Bounds on the magnetization curve of the spin-1/2 Heisenberg antiferromagnet on the triangular kagome lattice with the short diagonals of its dodecagons, J = (1, 1, 1, 1)

Spins 1/2 sit on the infinite triangular kagome lattice with the short diagonals of its dodecagons. Its 2D cell has nine sites (A1 to A3, B1 to B6), and B1(0,−1) is B1 shifted by (0,−1) cells. Each cell's 30 bonds form four symmetry classes:
class 1, J₁ = 1: A1–B1(0,−1), A1–B3(1,−1), A1–B4, A1–B6, A2–B1, A2–B2, A2–B4, A2–B5, A3–B2, A3–B3, A3–B5(−1,0), A3–B6 (making a connected net)
class 2, J₂ = 1: B1–B3(1,0), B1–B5, B2–B4, B2–B6, B3–B5(−1,0), B4–B6 (making triangles)
class 3, J₃ = 1: A1–A2, A1–A2(0,−1), A1–A3, A1–A3(1,−1), A2–A3, A2–A3(1,0) (short diagonals, making a connected net)
class 4, J₄ = 1: B1–B2, B1–B6(0,1), B2–B3, B3–B4(−1,1), B4–B5, B5–B6(1,0) (short diagonals, making hexagons)
H = Σ J Sᵢ·Sⱼ − h Σ Sᶻᵢ counts each bond once, with ħ = 1. Bound the ground-state energy per site e at every h ≥ 0, and the field h* at which all spins become polarized.

Decimal bounds and ranges are rounded outwards (lower ends down, upper ends up). Gaps and the trial energy's size come from the rounded bounds.

Let c₁, c₂, c₃, c₄ be the mean of ⟨S·S⟩ over each class, and m that of ⟨Sᶻ⟩, which by site letter is m = (1/3)m(A) + (2/3)m(B). Then e = (4/3)c₁ + (2/3)c₂ + (2/3)c₃ + (2/3)c₄ − hm. A piece with total spin T has Tᶻ ≤ T, so any rising line under its levels, plotted against T, is an operator inequality in Tᶻ. Averaged over the piece's symmetry copies, it holds for these means in any state. S₁, S₂, … are a piece's spins as listed, and a sum of spins shares its letter with its quantum number.

The bond A1–B1(0,−1) has levels −3/4, 1/4 at T = 0, 1, so c₁ ≥ max[−3/4, m(A) + m(B) − 3/4].
The bond B1–B3(1,0) likewise gives c₂ ≥ max[−3/4, 2m(B) − 3/4].
The bond A1–A2 likewise gives c₃ ≥ max[−3/4, 2m(A) − 3/4].
The bond B1–B2 likewise gives c₄ ≥ max[−3/4, 2m(B) − 3/4].
(a) On the square pyramid {A1, B4, B1(0,−1), B6, B3(1,−1)}, K = S₂+S₃, L = S₄+S₅ and T = S₁+K+L give S₁·K + S₁·L + K·L = (1/2)T(T+1) − (1/2)L(L+1) − (1/2)K(K+1) − 3/8. Its lowest level for each T is −2, −1/2, 2 at T = 1/2, 3/2, 5/2, and Tᶻ averages to m(A) + 4m(B). So
  4c₁ + 2c₂ + 2c₄ ≥ max[−2, (3/2)m(A) + 6m(B) − 11/4, (5/2)m(A) + 10m(B) − 17/4].
(b) On the triangle {A1, A2, A3}, T = S₁+S₂+S₃ gives S₁·S₂ + S₁·S₃ + S₂·S₃ = (1/2)T(T+1) − 9/8. Its lowest level for each T is −3/4, 3/4 at T = 1/2, 3/2, and Tᶻ averages to 3m(A). So
  3c₃ ≥ max[−3/4, (9/2)m(A) − 3/2].

Minimizing e under these, with c₁ ≤ 1/4, c₂ ≤ 1/4, c₃ ≤ 1/4, c₄ ≤ 1/4, |m(A)| ≤ 1/2 and |m(B)| ≤ 1/2, gives a broken line:
h | optimal c₁, c₂, c₃, c₄ | optimal m(A), m(B) | e ≥
0 to 3 | 1/12, −7/12, −1/4, −7/12 | 1/6, 1/12 | −5/6 − (1/9)h
3 to 5 | −1/24, −1/12, −1/4, −1/12 | 1/6, 1/3 | −1/3 − (5/18)h
5 to 11/2 | 1/24, 1/4, −1/4, 1/4 | 1/6, 1/2 | 2/9 − (7/18)h
above 11/2 | 1/4, 1/4, 1/4, 1/4 | 1/2, 1/2 | 5/6 − (1/2)h
As e is concave in h, and its slope is at least −1/2, only the corners need proof, each by a positive combination of the inequalities:
  h = 0: e = (2/3)(2c₁ + c₂ + c₄) + (2/3)c₃ ≥ −2/3 − 1/6 = −5/6
  h = 3: e = (1/6)(8c₁ + 4c₂ + 4c₄ − 3m(A) − 12m(B)) + (1/3)c₃ + (1/6)(2c₃ − 3m(A)) ≥ −11/12 − 1/12 − 1/6 = −7/6
  h = 5: e = (1/6)(8c₁ + 4c₂ + 4c₄ − 5m(A) − 20m(B)) + (1/9)c₃ + (5/18)(2c₃ − 3m(A)) ≥ −17/12 − 1/36 − 5/18 = −31/18
  h = 11/2: e = (1/3)(−m(B)) + (1/6)(8c₁ + 4c₂ + 4c₄ − 5m(A) − 20m(B)) + (1/3)(2c₃ − 3m(A)) ≥ −1/6 − 17/12 − 1/3 = −23/12

Trial states give upper bounds. In the cone state the spins have azimuth 0° at A1, 120° at A2, 240° at A3, 240° at B1, 0° at B2, 120° at B3, 240° at B4, 0° at B5, 120° at B6 in every cell, and one polar angle θ. So e ≤ −(5/12) sin²θ + (5/6) cos²θ − (1/2)h cos θ, which is least at cos θ = (1/5)h, up to 1.
State 1 has all spins up: c₁ = 1/4, c₂ = 1/4, c₃ = 1/4, c₄ = 1/4 and m = 1/2, so e ≤ 5/6 − (1/2)h.

The pieces are added one at a time below. Gaps are relative to 0.416, the size of the trial energy at h = 0. The last column is what the inequalities allow once e is at most the trial energy, before that is rounded.
h | e ≥ from bonds | with (a) | with (b) | e ≤ | gap | m over its saturated value
0 | −2.500 | −1.167 | −0.834 | −0.416 (cone) | 100% | ≤ 0.50
1 | −2.500 | −1.250 | −0.945 | −0.466 (cone) | 115% | ≤ 0.63
2 | −2.500 | −1.334 | −1.056 | −0.616 (cone) | 106% | ≤ 0.74
3 | −2.500 | −1.417 | −1.167 | −0.866 (cone) | 72% | 0.02 to 0.84
4 | −2.500 | −1.667 | −1.445 | −1.216 (cone) | 55% | 0.19 to 0.94
5 | −2.500 | −1.917 | −1.723 | −1.666 (state 1) | 14% | 0.50 to 1.00

Above h = 11/2 the lower bound equals the polarized state's energy, so h* ≤ 11/2. The cone is lower than that state up to h = 5. Small tilts εu, with u = 3, −3, 0, 0, 1, −1, 0, 1, −1 on A1, A2, A3, B1, B2, B3, B4, B5, B6, do better. As Σ(uᵢ − uⱼ)² is 104, 12, 108 and 12 by class, they change a cell's energy by ε²/2 times hΣSᵢuᵢ² − ΣJSᵢSⱼ(uᵢ − uⱼ)² = 11h − 59, which is negative for h < 59/11. So 5.363 ≤ h* ≤ 5.500.